Ising three-leg ladder, with J₁, J₂, J₃, J₄, J₅, J₆ and h

Each cell of an infinite three-leg ladder has spins a, b and c, each ±1. A prime marks a spin of the previous cell. The energy is the sum over cells of w = J₁(ab + bc) + J₂(aa′ + cc′) + J₃bb′ + J₄(ba′ + cb′) + J₅(aba′b′ + bcb′c′) + J₆(ac′ + ca′) − h(a + b + c). Bound the least energy per cell, E₀, over all sequences, for (J₁, J₂, J₃, J₄, J₅, J₆, h) = (4, 6, 4, 8, 3, −1, 5), (1, 1, 2, 1, −1, −2, 3) and (4, −6, 1, 1, 4, 4, 9).

A sequence is a walk v → v′ on 8 states, the last cell, and w(x) is the cost of appending x. For any function u, u(v′) − u(v) telescopes, so E₀ ≥ min [w + u(v′) − u(v)] over all steps. Any cycle's mean cost is an upper bound, and the best u reaches the minimum mean cycle.

For (4, 6, 4, 8, 3, −1, 5), no step is cheaper than appending ++− to −++, so E₀ ≥ −12 + 4 − 16 − 6 − 2 − 5 = −37. Howard's policy iteration chooses one step p from each state, at first the cheapest. It keeps the best cycle, reroutes the states that miss it, and solves u(v) = w − (cycle mean) + u(v′) along p. The next round takes the steps of least w + u(v′). The table gives each round's p, after rerouting, and its u.

v | w(+++) | w(++−) | w(+−+) | w(+−−) | w(−++) | w(−+−) | w(−−+) | w(−−−) | p₁ | u₁
+++ | 29 | −1 | −13 | −15 | 15 | −15 | 1 | −1 | +−− | 0
++− | 13 | 19 | −17 | −7 | −5 | 1 | −7 | 3 | +−− | 8
+−+ | −7 | 7 | −9 | 9 | −9 | 5 | −7 | 11 | −++ | 8
+−− | −11 | 15 | −25 | 29 | −17 | 9 | −27 | 27 | −−+ | −8
−++ | −3 | −37 | −1 | −7 | 19 | −15 | 25 | 19 | ++− | −6
−+− | −19 | −17 | −5 | 1 | −1 | 1 | 17 | 23 | +++ | 4
−−+ | −27 | −17 | −9 | 5 | −17 | −7 | 29 | 43 | +++ | −4
−−− | −31 | −9 | −25 | 25 | −25 | −3 | 9 | 59 | +++ | −8

Round 1: repeating (+−− −−+ +++) gives E₀ ≤ −23. Take u = u₁. Then no excess Δ = w + u(v′) − u(v) + 23 is negative:

v | u | Δ(+++) | Δ(++−) | Δ(+−+) | Δ(+−−) | Δ(−++) | Δ(−+−) | Δ(−−+) | Δ(−−−)
+++ | 0 | 52 | 30 | 18 | 0 | 32 | 12 | 20 | 14
++− | 8 | 28 | 42 | 6 | 0 | 4 | 20 | 4 | 10
+−+ | 8 | 8 | 30 | 14 | 16 | 0 | 24 | 4 | 18
+−− | −8 | 20 | 54 | 14 | 52 | 8 | 44 | 0 | 50
−++ | −6 | 26 | 0 | 36 | 14 | 42 | 18 | 50 | 40
−+− | 4 | 0 | 10 | 22 | 12 | 12 | 24 | 32 | 34
−−+ | −4 | 0 | 18 | 26 | 24 | 4 | 24 | 52 | 62
−−− | −8 | 0 | 30 | 14 | 48 | 0 | 32 | 36 | 82

Δ vanishes along −−+ → +++ → +−− → −−+, which repeats (+++ +−− −−+), so E₀ = (2J₁ − 2J₂ − J₃ − 6J₄ − 2J₅ + 2J₆ − h)/3 = −23. No other cycle ties. A cheapest fault, …(+++ +−− −−+) −++ ++− +−− −−+ (+++ +−− −−+)…, pays 4 on −−+ → −++. Now vary h ≥ 0 alone. As E₀ is concave, certificates at the crossings and limits (not shown) prove the whole table.

a ground state | E₀ | range
(++− +−− −−+ −++) | −22 | 0 ≤ h ≤ 2
(+++ +−− −−+) | (−64 − h)/3 | 2 ≤ h ≤ 8
(++− −++) | −16 − h | 8 ≤ h ≤ 16
(+++ +−+) | −2h | 16 ≤ h ≤ 44
(+++) | 44 − 3h | h ≥ 44

For (1, 1, 2, 1, −1, −2, 3), no step is cheaper than appending −++ to +−−, so E₀ ≥ −2 − 2 − 2 − 4 − 3 = −13.

v | w(+++) | w(++−) | w(+−+) | w(+−−) | w(−++) | w(−+−) | w(−−+) | w(−−−) | p₁ | u₁ | p₂ | u₂ | p₃ | u₃
+++ | −7 | −1 | −7 | −1 | 1 | 7 | 1 | 7 | +++ | 0 | +−+ | 10 | −−+ | 8
++− | −3 | 3 | −7 | 7 | −3 | 3 | −7 | 7 | +−+ | −2 | −−+ | 0 | −−+ | 0
+−+ | −9 | −3 | −9 | 5 | −5 | 1 | 3 | 17 | +++ | −2 | ++− | 7 | ++− | 7
+−− | −9 | 5 | −5 | 9 | −13 | 1 | −1 | 13 | −++ | −8 | −++ | 0 | −++ | 0
−++ | −5 | −7 | −5 | −7 | 3 | 1 | 11 | 9 | ++− | −2 | ++− | 3 | ++− | 3
−+− | −1 | −3 | −5 | 1 | −1 | −3 | 3 | 9 | +−+ | 0 | +−+ | 12 | ++− | 7
−−+ | −11 | −13 | −3 | 3 | 1 | −1 | 9 | 15 | ++− | −8 | ++− | −3 | ++− | −3
−−− | −11 | −5 | 1 | 7 | −7 | −1 | 5 | 11 | +++ | −4 | ++− | 5 | ++− | 5

Gaps are relative to the full range of the energy per cell, from the minimum to the maximum mean cycle, 21.
Round 1: repeating (+++) gives E₀ ≤ −7. A worst step, ++− → −−+, gives E₀ ≥ −7 − 8 + 2 = −13, a gap of 29%.
Round 2: repeating (−−+ ++−) gives E₀ ≤ −10. The worst step, −+− → ++−, gives E₀ ≥ −3 − 12 = −15, a gap of 24%.
Round 3: repeating (−−+ ++−) gives E₀ ≤ −10. Take u = u₃. Then no excess Δ = w + u(v′) − u(v) + 10 is negative:

v | u | Δ(+++) | Δ(++−) | Δ(+−+) | Δ(+−−) | Δ(−++) | Δ(−+−) | Δ(−−+) | Δ(−−−)
+++ | 8 | 3 | 1 | 2 | 1 | 6 | 16 | 0 | 14
++− | 0 | 15 | 13 | 10 | 17 | 10 | 20 | 0 | 22
+−+ | 7 | 2 | 0 | 1 | 8 | 1 | 11 | 3 | 25
+−− | 0 | 9 | 15 | 12 | 19 | 0 | 18 | 6 | 28
−++ | 3 | 10 | 0 | 9 | 0 | 13 | 15 | 15 | 21
−+− | 7 | 10 | 0 | 5 | 4 | 5 | 7 | 3 | 17
−−+ | −3 | 10 | 0 | 17 | 16 | 17 | 19 | 19 | 33
−−− | 5 | 2 | 0 | 13 | 12 | 1 | 11 | 7 | 21

Δ vanishes along −−+ → ++− → −−+, which repeats (++− −−+), so E₀ = 2J₅ + 2J₆ − 2J₂ − J₃ = −10. The only other such cycle, (+−− −++), shares no state with it, so there is no residual entropy. Now vary J₄ alone.

a ground state | E₀ | range
(+++) | 2J₄ − 9 | J₄ ≤ −1/2
(++− −−+) | −10 | −1/2 ≤ J₄ ≤ 3/2
(+−+) | −7 − 2J₄ | J₄ ≥ 3/2

For (4, −6, 1, 1, 4, 4, 9), no step is cheaper than appending −++ to −−+, so E₀ ≥ −12 − 1 − 2 − 8 − 8 − 9 = −40.

v | w(+++) | w(++−) | w(+−+) | w(+−−) | w(−++) | w(−+−) | w(−−+) | w(−−−) | p₁ | u₁ | p₂ | u₂ | p₃ | u₃
+++ | −12 | −8 | −30 | 6 | −6 | −2 | 8 | 44 | +−+ | 0 | +−+ | 0 | +−+ | 0
++− | −16 | −20 | −18 | −22 | 6 | 2 | 36 | 32 | +−− | 20 | +−+ | 12 | +−+ | 12
+−+ | −32 | −8 | −14 | 10 | −10 | 14 | 8 | 32 | +++ | −1 | +++ | −1 | +++ | −1
+−− | −20 | −36 | −18 | −2 | 18 | 2 | 20 | 36 | +++ | 11 | +++ | 11 | ++− | 7
−++ | −18 | 2 | −16 | 36 | −20 | 0 | −18 | 34 | +++ | 13 | +++ | 13 | +++ | 13
−+− | −22 | −10 | −4 | 8 | −8 | 4 | 10 | 22 | +++ | 9 | +++ | 9 | +++ | 9
−−+ | −22 | 18 | −16 | 24 | −40 | 0 | −2 | 38 | +++ | 9 | −++ | 4 | −++ | 4
−−− | −10 | −10 | −20 | 12 | −12 | −12 | 10 | 42 | +−+ | 10 | +−+ | 10 | +−+ | 10

Gaps are relative to the full range, 73.
Round 1: repeating (+−+ +++) gives E₀ ≤ −31. The worst step, ++− → +−+, gives E₀ ≥ −18 − 1 − 20 = −39, a gap of 11%.
Round 2: repeating (+−+ +++) gives E₀ ≤ −31. The worst step, +−− → ++−, gives E₀ ≥ −36 + 12 − 11 = −35, a gap of 5.5%.
Round 3: repeating (+−+ +++) gives E₀ ≤ −31. Take u = u₃. Then no excess Δ = w + u(v′) − u(v) + 31 is negative:

v | u | Δ(+++) | Δ(++−) | Δ(+−+) | Δ(+−−) | Δ(−++) | Δ(−+−) | Δ(−−+) | Δ(−−−)
+++ | 0 | 19 | 35 | 0 | 44 | 38 | 38 | 43 | 85
++− | 12 | 3 | 11 | 0 | 4 | 38 | 30 | 59 | 61
+−+ | −1 | 0 | 36 | 17 | 49 | 35 | 55 | 44 | 74
+−− | 7 | 4 | 0 | 5 | 29 | 55 | 35 | 48 | 70
−++ | 13 | 0 | 32 | 1 | 61 | 11 | 27 | 4 | 62
−+− | 9 | 0 | 24 | 17 | 37 | 27 | 35 | 36 | 54
−−+ | 4 | 5 | 57 | 10 | 58 | 0 | 36 | 29 | 75
−−− | 10 | 11 | 23 | 0 | 40 | 22 | 18 | 35 | 73

Δ vanishes along +−+ → +++ → +−+, which repeats (+++ +−+), so E₀ = 2J₂ − J₃ − 2J₅ + 2J₆ − 2h = −31. No other cycle ties. A cheapest fault, …(+++ +−+) +−+ (+++ +−+)…, pays 17 on +−+ → +−+. Now vary h ≥ 0 alone.

a ground state | E₀ | range
(++− +−−) | −29 | 0 ≤ h ≤ 8
(+++ +−+) | −13 − 2h | 8 ≤ h ≤ 28
(+++) | 15 − 3h | h ≥ 28